Gap between bands −2 and −1 in the continuum model of graphene twisted by 2°

Write wave vectors in the basis of two unit moiré reciprocal vectors, the second 60° anticlockwise of the first, so that G has integer entries and K = (1/3, 1/3). In one valley and in meV, layer 1 has 600 σ·p with p = k + G + K, and layer 2 has 600 σ·p with p = k + G − K. Tunnelling from 2 to 1 is T = Σ (60 + 110 σ·n) exp(iq·r), over q = (−1/3, −1/3), (2/3, −1/3), (−1/3, 2/3), where n is q's direction turned anticlockwise by 90°. Number the bands in order as …, −1, 1, …, continuing from the bare cones. Bound Δ = min E₋₁(k) − max E₋₂(k).

Bounds, including those on ‖W‖ and |k| below, are rounded outwards (lower ones down, upper ones up). Percentages and bounds on Δ come from the printed numbers.

T is 60 times one sum of three phases on its diagonal, and 110 times two others off it, and the three sums' squared sizes add up to 9. So W, which is all of H but the kinetic term, has ‖W‖ ≤ 3√(60² + 110²) ≤ 376.

H has no lowest level, so a truncated matrix A gives no bound by itself. In the window |E| < 350, and for |k| ≤ 0.578, an omitted wave keeps a margin d = 600(|G ± K| − 0.578) − 376 − 350. If every d is positive, the omitted block of H − E has an inverse between ±1/d, even while W is being switched on. So by the Schur complement, with N states kept, bands −2 and −1 lie between levels N/2 − 1 and N/2 of A − R and the same levels of A + R, where R = Σ W|p⟩⟨p|W/d over the omitted states. A bound counts only if it falls inside the window. Where a coarse search puts the edges:

states | least d | E₋₂ at (1/6, 0), in A | certified | E₋₁ at Γ, in A | certified
24 | 600(√(7/3) − 0.578) − 726 ≈ −156 | −193.64 | no bound | −138.80 | no bound
48 | 600(√(13/3) − 0.578) − 726 ≈ 176 | −193.23 | [−193.52, −192.89] | −138.48 | [−138.77, −138.15]
108 | 600(√(25/3) − 0.578) − 726 ≈ 659 | −193.226 | [−193.227, −193.226] | −138.481 | [−138.482, −138.481]

In A, E₋₂ is too low with 24 states, and E₋₁ is too low with 24 states. Threefold rotations leave 1/3 of the zone, a polygon with corners Γ = (0, 0), M′ = (1/2, −1/2), M = (0, 1/2), K′ = (2/3, −1/3) and K = (1/3, 1/3).

k | bare cones | E₋₂ | E₋₁
Γ | −346, −346 | [−210.7, −210.6] | [−138.5, −138.4]
M′ | −173, −173 | [−241.2, −241.1] | [−60.4, −60.3]
K | −346, 0 | [−296.1, −296.0] | [−0.1, 0.1]
K′ | −346, 0 | [−296.1, −296.0] | [−0.1, 0.1]

A is affine in k. On a triangle, the top Ritz value of A + R in the centre's states up to band −2 is convex, and so greatest at a corner. Six triangles give E₋₂ ≤ −158.4:

corners | top Ritz value there
Γ, M, (1/6, 1/6) | −159.9, −221.1, −223.4
Γ, (1/3, −1/6), K | −163.7, −158.4, −239.5
Γ, M′, (1/3, −1/6) | −159.9, −221.1, −223.4
(1/6, 1/6), M, K | −221.2, −223.2, −283.4
(1/3, −1/6), M′, K′ | −221.2, −223.2, −283.4
(1/3, −1/6), K′, K | −192.1, −267.4, −185.9

For E₋₁, add to A − R a large multiple of the projector on the centre's states up to band −2. By its rank, the least eigenvalue is still at most the level that bounds E₋₁. That is concave, and so least at a corner. Six triangles give E₋₁ ≥ −174.9:

corners | least eigenvalue there
Γ, M, (1/6, 1/6) | −174.9, −76.6, −82.5
Γ, (1/3, −1/6), K | −172.7, −137.9, −75.7
Γ, M′, (1/3, −1/6) | −174.9, −76.6, −82.5
(1/6, 1/6), M, K | −83.0, −78.3, −16.9
(1/3, −1/6), M′, K′ | −83.0, −78.3, −16.9
(1/3, −1/6), K′, K | −97.1, −46.5, −124.1

Conversely, E₋₂ ≥ −192.711 at (13/64, 0), found by the bisection below, and E₋₁ ≤ −138.481 at Γ, so Δ ≤ 54.230. The slack is the distance to that, as a share of its size. Now bisect the worst cell repeatedly, each half keeping its parent's bound if that is better.

triangles | max E₋₂ ≤ | min E₋₁ ≥ | Δ ≥ | slack | time
6 + 6 | −158.4 | −174.9 | −16.5 | 130% | 0.2 s
24 + 24 | −186.8 | −142.5 | 44.3 | 18% | 0.99 s
100 + 100 | −192.664 | −138.482 | 54.182 | 0.089% | 4.1 s

So 54.182 ≤ Δ ≤ 54.230 meV. Discarding the cells whose bounds rule them out puts the maximum within 0.12 of (13/64, 0) and the minimum within 0.00057 of Γ, up to symmetry, so the gap is indirect.